A correlation in the Ising ferromagnet in a field on the simple cubic lattice

The infinite simple cubic lattice has a site at each integer (x,y,z). Bonds join sites that differ by (1,0,0), (0,1,0) or (0,0,1). Each site has a spin + or −, and δᵢⱼ is 1 for equal spins and 0 otherwise, while uᵢ is 1 for + and 0 for −. The Boltzmann weight has a factor (4/3)^δᵢⱼ for each bond and (4/3)^uᵢ for each site. Up to a shift of the energy's zero, that is H = −ΣJσᵢσⱼ − hΣσᵢ with βJ = 0.144 and βh = 0.144. Bound ⟨δᵢⱼ⟩ on sites (0,0,0) and (1,−1,0), averaged over the lattice's symmetries, in any periodic Gibbs state.

Bounds are rounded outwards (lower ones down, upper ones up), and the gaps between them come from the printed numbers.

Averaging over lattice symmetries keeps a state Gibbs. In a Gibbs state any finite set of free sites has Boltzmann probabilities given its boundary (the Dobrushin–Lanford–Ruelle equations), but the boundary's distribution is unknown. So any quantity's average lies between its least and greatest conditional mean, and terms that average to zero by symmetry may be added to it first. The tables give these conditional means, with one boundary state for each distinct row of means, and in each ⟨X⟩ is the wanted average.

Let site 0 = (0,0,0) be free, with the boundary 1 = (1,0,0), 2 = (−1,0,0), 3 = (0,1,0), 4 = (0,−1,0), 5 = (0,0,1), 6 = (0,0,−1). Take X = the mean of δ₁₃ and its 11 images, Y = u₀ and V = (u₁ + u₂ + u₃ + u₄ + u₅ + u₆)/6. By symmetry ⟨Y⟩ = ⟨V⟩.
boundary | odds +:− | X | Y | V | X + (13/3)(Y − V)
++++++ | 16384:2187 | 1 | 16384/18571 | 1 | 0.48969
+++++− | 1024:243 | 2/3 | 0.8082 | 5/6 | 0.558
++++−− | 64:27 | 1/3 | 64/91 | 2/3 | 0.492
+++−+− | 64:27 | 1/2 | 64/91 | 2/3 | 0.659
+++−−− | 4:3 | 1/3 | 4/7 | 1/2 | 0.643
++−−−− | 3:4 | 1/3 | 3/7 | 1/3 | 0.746
+−+−+− | 4:3 | 1/2 | 4/7 | 1/2 | 0.810
+−+−−− | 3:4 | 1/2 | 3/7 | 1/3 | 0.913
+−−−−− | 27:64 | 2/3 | 27/91 | 1/6 | 1.230
−−−−−− | 243:1024 | 1 | 243/1267 | 0 | 1.831
X + (13/3)(Y − V) is least at ++++++, so ⟨X⟩ ≥ 0.4896. X is greatest at ++++++ and −−−−−−, so ⟨X⟩ ≤ 1.

Using every such identity gives a linear program for the boundary states' probabilities. Each row below adds one set of free sites, which replaces any that it contains. Gaps are relative to |⟨δᵢⱼ⟩ − 1/2|, the distance from random states, which is 0.116 at the Monte Carlo estimate ⟨δᵢⱼ⟩ ≈ 0.616.
region added | unknowns | ⟨δᵢⱼ⟩ ≥ | ⟨δᵢⱼ⟩ ≤ | gap | time
each single site | 10 | 0.491 | 1.000 | 439% | 0.05 s
(0,0,0), (0,0,1) | 123 | 0.592 | 0.693 | 87% | 0.1 s
(0,0,0), (0,0,1), (0,0,2) | 1,422 | 0.600 | 0.686 | 74% | 4 s

In row 2, the range is [0.224, 0.873] from one region and its own symmetries alone, [0.417, 0.841] with identities between single sites and [0.588, 0.697] with those between pairs. The largest shifts, in total variation, that each neighbour alone can cause in a site's distribution sum to as much as 6×1/7 ≈ 0.857, so Dobrushin's criterion proves the Gibbs state unique. With the weight (4/3)^(δᵢⱼ) changed to w^(δᵢⱼ), row 2 gives [0.500, 0.548] at w = 11/10, [0.510, 0.600] at w = 6/5, [0.640, 0.898] at w = 5/3 and [0.419, 0.994] at w = 5/2.